Two electrons on a ring with two barriers

Two electrons (ħ = m = 1) move in the continuum on a ring of circumference 4, with −2 ≤ x ≤ 2, in the potential v(x) = χ[−1.5, −0.5] + 2χ[0.5, 1.5], where χ is 1 on its interval and 0 elsewhere. They have the softened Coulomb repulsion w(r) = 0.5/√(r² + 0.25) along the chord r = (4/π)|sin(πΔx/4)|. E is the lowest singlet without flux. What does a flux Φ of half a quantum do?

Bounds, including those on w and one-electron levels, are rounded outwards (lower ones down, upper ones up). Tabulated gaps come from the printed numbers.

The lowest one-electron levels are:
Φ | orbital | free wavenumber | energy to first order in v | certified at least
0 | 1 | 0 | 0 + 0.750 | 0.616
0 | 2, 3 | ±(1/2)π | 1.234 + 0.750 ± 0.477 | 1.478, 2.442
½ | 1, 2 | ±(1/4)π | 0.308 + 0.750 ± 0.225 | 0.784, 1.054
Dropping w gives E ≥ 2 × 0.616 = 1.232, and w ≥ w(4/π) ≥ 0.365 raises that to 1.597.

A preliminary trial state gives E ≤ 1.8. Bazley's inequality w ≥ P[P(w + c)⁻¹P]⁻¹P − c holds for any projection P and shift c > 0. If P keeps the orbital products with energy under the cutoff 1.8 + c, all others stay at or above 1.8, and a finite matrix gives the bound. For the orbitals (1,1) alone, ⟨w⟩ ≈ 0.580 would become 1/0.6433 − 1 ≈ 0.554 at c = 1. The cutoff 2.8 keeps (1,1) and (1,2), where 1/(w + 1) ≈ [[0.643, 0], [0, 0.583]]. From unrounded entries and orbital energies, H becomes [[1.7869, 0], [0, 2.8087]], which gives 1.786. The final trial state's main configurations in the first eight orbitals have these uncertified weights.
orbitals | energy | in that matrix's lowest state | in the final trial state
(1,1) | 2 × 0.616 = 1.232 | 1.0000 | 0.9907
(2,2) | 2 × 1.478 = 2.956 | left out | 0.0079
(3,3) | 2 × 2.442 = 4.884 | left out | 0.0008
(1,3) | 0.616 + 2.442 = 3.058 | left out | 0.0005
all others | – | under 0.0005 | 0.0001

Rayleigh–Ritz gives upper bounds, and gaps are relative to w's effect, 0.562.
c | cutoff | states | lower | upper | gap | time
1 | 2.8 | 2 | 1.786 | 1.813 | 4.8% | 30 ms
3 | 4.8 | 5 | 1.7934 | 1.7978 | 0.78% | 30 ms
10 | 11.8 | 15 | 1.79425 | 1.79440 | 0.027% | 30 ms
30 | 31.8 | 38 | 1.794290 | 1.794360 | 0.012% | 30 ms
So 1.794290 ≤ E ≤ 1.794360. Even without w, the enclosures of the orbital energies would leave a gap of 6.4×10⁻⁵. The trial state has ⟨w⟩ ≈ 0.544 and largest natural occupations 1.982, 0.016, 0.002, under 0.001.

The same method encloses the other states.
state | bound without w | main orbitals and weight | lower | upper | minus E
lowest triplet at Φ = 0 | 2.094 | (1,2), over 99% | 2.513720 | 2.513788 | [0.719360, 0.719498]
lowest singlet at Φ = ½ | 1.568 | (1,1), 95% | 2.148164 | 2.148219 | [0.353804, 0.353929]
lowest triplet at Φ = ½ | 1.838 | (1,2), over 99% | 2.263921 | 2.263993 | [0.469561, 0.469703]
The flux raises the ground state by between 0.353804 and 0.353929. The ground state is a singlet at both fluxes.

Other repulsions give:
w | ground state at Φ = 0 | at Φ = ½ | shift
0.05/√(r² + 0.25) | singlet [1.29030, 1.29037] | singlet [1.63001, 1.63007] | [0.33964, 0.33977]
0.125/√(r² + 0.25) | singlet [1.37636, 1.37644] | singlet [1.72028, 1.72033] | [0.34384, 0.34397]
0.25/√(r² + 0.25) | singlet [1.51794, 1.51801] | singlet [1.86718, 1.86724] | [0.34917, 0.34930]
0.75/√(r² + 0.25) | singlet [2.06210, 2.06218] | singlet [2.41387, 2.41393] | [0.35169, 0.35183]